An entropy bound for a polygonal well

(a) A particle in the plane has H = −∇² + N (ħ²/2m = 1), where N = max[x + 2y, −3x − y, −x − y, 2x]. Enclose its lowest energy E₀.
(b) As in (a), with N = max[x + 2y, −3x − y, −x − y, 4x].
(c) As in (a), with N = max[x + 2y, −3x − y, −x − y, 6x].

Bounds are rounded outwards (lower ones down, upper ones up). Percentage gaps come from the rounded numbers as printed.

(a) Cut the polygon N ≤ 1 into triangles from the origin. The polygon's sides are
  x + 2y = 1 from (1/2, 1/4) to (−3/5, 4/5): area 11/40, |∇N|² = 5
  −3x − y = 1 from (−3/5, 4/5) to (0, −1): area 3/10, |∇N|² = 10
  −x − y = 1 from (0, −1) to (1/2, −3/2): area 1/4, |∇N|² = 2
  2x = 1 from (1/2, −3/2) to (1/2, 1/4): area 7/16, |∇N|² = 4
So its area is A = 11/40 + 3/10 + 1/4 + 7/16 = 101/80, and |∇N|² has the mean μ = (11/8 + 3 + 1/2 + 7/4)/(101/80) = 530/101.

The logarithmic Sobolev inequality and Gibbs's principle give βE₀ ≥ 2 + ln(πβ/Z) for every β > 0, where Z = ∫exp(−βN) = 2A/β². The best β makes the right side 3. The logarithmic Sobolev bound is E₀ ≥ 3(π/(2eA))^(1/3) = 3(40π/(101e))^(1/3) > 2.31.

The state exp(−aN²/2) has the energy μa + √(π/(4a)). The best width of the trial state gives E₀ ≤ 3(πμ/16)^(1/3) = 3(265π/808)^(1/3) < 3.04.

So 2.31 ≤ E₀ ≤ 3.04, a gap of 24% of the upper bound. A grid gives about 2.56 (uncertified).

(b) The polygon's sides are
  x + 2y = 1 from (1/4, 3/8) to (−3/5, 4/5): area 17/80, |∇N|² = 5
  −3x − y = 1 from (−3/5, 4/5) to (0, −1): area 3/10, |∇N|² = 10
  −x − y = 1 from (0, −1) to (1/4, −5/4): area 1/8, |∇N|² = 2
  4x = 1 from (1/4, −5/4) to (1/4, 3/8): area 13/64, |∇N|² = 16
So its area is A = 17/80 + 3/10 + 1/8 + 13/64 = 269/320, and |∇N|² has the mean μ = (17/16 + 3 + 1/4 + 13/4)/(269/320) = 2420/269.

The logarithmic Sobolev bound is E₀ ≥ 3(π/(2eA))^(1/3) = 3(160π/(269e))^(1/3) > 2.64.

The best width of the trial state gives E₀ ≤ 3(πμ/16)^(1/3) = 3(605π/1076)^(1/3) < 3.63.

So 2.64 ≤ E₀ ≤ 3.63, a gap of 27% of the upper bound. A grid gives about 3.01 (uncertified).

(c) The polygon's sides are
  x + 2y = 1 from (1/6, 5/12) to (−3/5, 4/5): area 23/120, |∇N|² = 5
  −3x − y = 1 from (−3/5, 4/5) to (0, −1): area 3/10, |∇N|² = 10
  −x − y = 1 from (0, −1) to (1/6, −7/6): area 1/12, |∇N|² = 2
  6x = 1 from (1/6, −7/6) to (1/6, 5/12): area 19/144, |∇N|² = 36
So its area is A = 23/120 + 3/10 + 1/12 + 19/144 = 509/720, and |∇N|² has the mean μ = (23/24 + 3 + 1/6 + 19/4)/(509/720) = 6390/509.

The logarithmic Sobolev bound is E₀ ≥ 3(π/(2eA))^(1/3) = 3(360π/(509e))^(1/3) > 2.80.

The best width of the trial state gives E₀ ≤ 3(πμ/16)^(1/3) = 3(3195π/4072)^(1/3) < 4.06.

So 2.80 ≤ E₀ ≤ 4.06, a gap of 31% of the upper bound. A grid gives about 3.25 (uncertified).